An electron and a repulsive charge in a spherical cavity with a Neumann wall: Temple and Lehmann bounds

In effective atomic units, H = −½∇² + 1/r acts in the 3D continuum region r < 4, with ∂ψ/∂r = 0 at r = 4. Enclose E, the lowest level with ℓ = 3. Levels are counted within that sector.

Bounds, including intermediate ones, are rounded outwards (lower ones down, upper ones up). Gaps and percentages come from the printed numbers.

If E < ρ ≤ E₂, the second level, then (H − E)(H − ρ) ≥ 0. That gives Temple's E ≥ ⟨H⟩ − variance/(ρ − ⟨H⟩) whenever ⟨H⟩ < ρ. Since 1/r ≥ 0.25, and the second level without it is at least 2.302, E₂ ≥ 2.552. Rounding down, take ρ = 2.5.

Put r = 4x and write the radial function as r³ f(x). On 0 < x < 1,
  Hf = [−x f″ − 8f′ + 8f]/(32x).
The measure is x⁸ dx, and f needs f′(1) = −3f(1). The first three basis functions are
  f₁ = 4 − 3x,  Hf₁ = (7/4)/x − 3/4
  f₂ = 5x − 4x²,  Hf₂ = −(5/4)/x + 7/2 − x
  f₃ = 6x² − 5x³,  Hf₃ = −27/8 + (99/16)x − (5/4)x²
i, j | ⟨fᵢ, fⱼ⟩ | ⟨fᵢ, Hfⱼ⟩ | ⟨Hfᵢ, Hfⱼ⟩
1, 1 | 97/495 | 11/60 | 11/64
1, 2 | 2/11 | 673/3960 | 917/5760
2, 2 | 73/429 | 16/99 | 17659/110880
1, 3 | 145/858 | 139/880 | 2091/14080
2, 3 | 29/182 | 527/3432 | 6707/42240
3, 3 | 41/273 | 2383/16016 | 30697/183040

Alone, f₁ has ⟨H⟩ = 363/388 ≈ 0.93557 and variance 0.001808. Subtracting 0.001808/1.564 ≈ 0.00116 gives E ≥ 0.93441.
The 2×2 secular equation 58560ε² − 217520ε + 152243 = 0 has roots 0.93553 and 2.7790 (rounded up), so E ≤ 0.93553. Lehmann's vector, which maximizes the Temple bound, is near
  f = 4f₁ − f₂ = 16 − 17x + 4x²,
  Hf = (33/4)/x − 13/2 + x,
with ⟨H⟩ = 11167/11911 ≈ 0.93754 and variance 0.004697. Subtracting 0.004697/1.562 ≈ 0.00301 gives E ≥ 0.93453.
The 3×3 secular equation ε³ − 8.982968ε² + 22.07037ε − 13.60109 ≈ 0 has roots 0.93514, 2.7405 and 5.3075 (rounded up), so E ≤ 0.93514. Lehmann's vector is near
  f = 9f₁ + 24f₂ − 13f₃ = 36 + 93x − 174x² + 65x³,
  Hf = −(57/4)/x + 969/8 − (1671/16)x + (65/4)x²,
with ⟨H⟩ ≈ 0.935130450 and variance 4.107e-6. Subtracting 4.107e-6/1.565 ≈ 0.000002624 gives E ≥ 0.93512782.

More polynomials close the gap, which is given relative to Δ = E₂ − E ≈ 1.79:
functions | Ritz upper | Temple with Ritz's vector | Lehmann lower | gap/Δ | seconds
1 | 0.9356 | 0.9344 | 0.9344 | 6.7e-4 | 0.001
2 | 0.93553 | 0.93430 | 0.93458 | 5.3e-4 | 0.002
3 | 0.9351303 | 0.9351278 | 0.9351280 | 1.3e-6 | 0.003
4 | 0.9351301 | 0.9351277 | 0.9351281 | 1.1e-6 | 0.004
6 | 0.9351298357 | 0.9351298341 | 0.9351298345 | 6.7e-10 | 0.007

The lower bound that each floor gives, with three functions (the last is min Hψ/ψ for a polynomial with one node):
floor | ρ | Lehmann
potential's minimum | 2.552 | 0.93512812
local energy | 2.72 | 0.93512874
At ρ = 2.5, raising the lower bound from 0.9351280 to 0.9351298345 closes 80% of the 3-function gap.

Local-energy bounds on the lowest level at four values of ℓ:
ℓ | lower | upper
0 | 0.3458 | 0.3459
1 | 0.4563 | 0.4564
2 | 0.6561 | 0.6562
3 | 0.9351 | 0.9352
So E lies above the lowest levels of ℓ = 0, 1 and 2.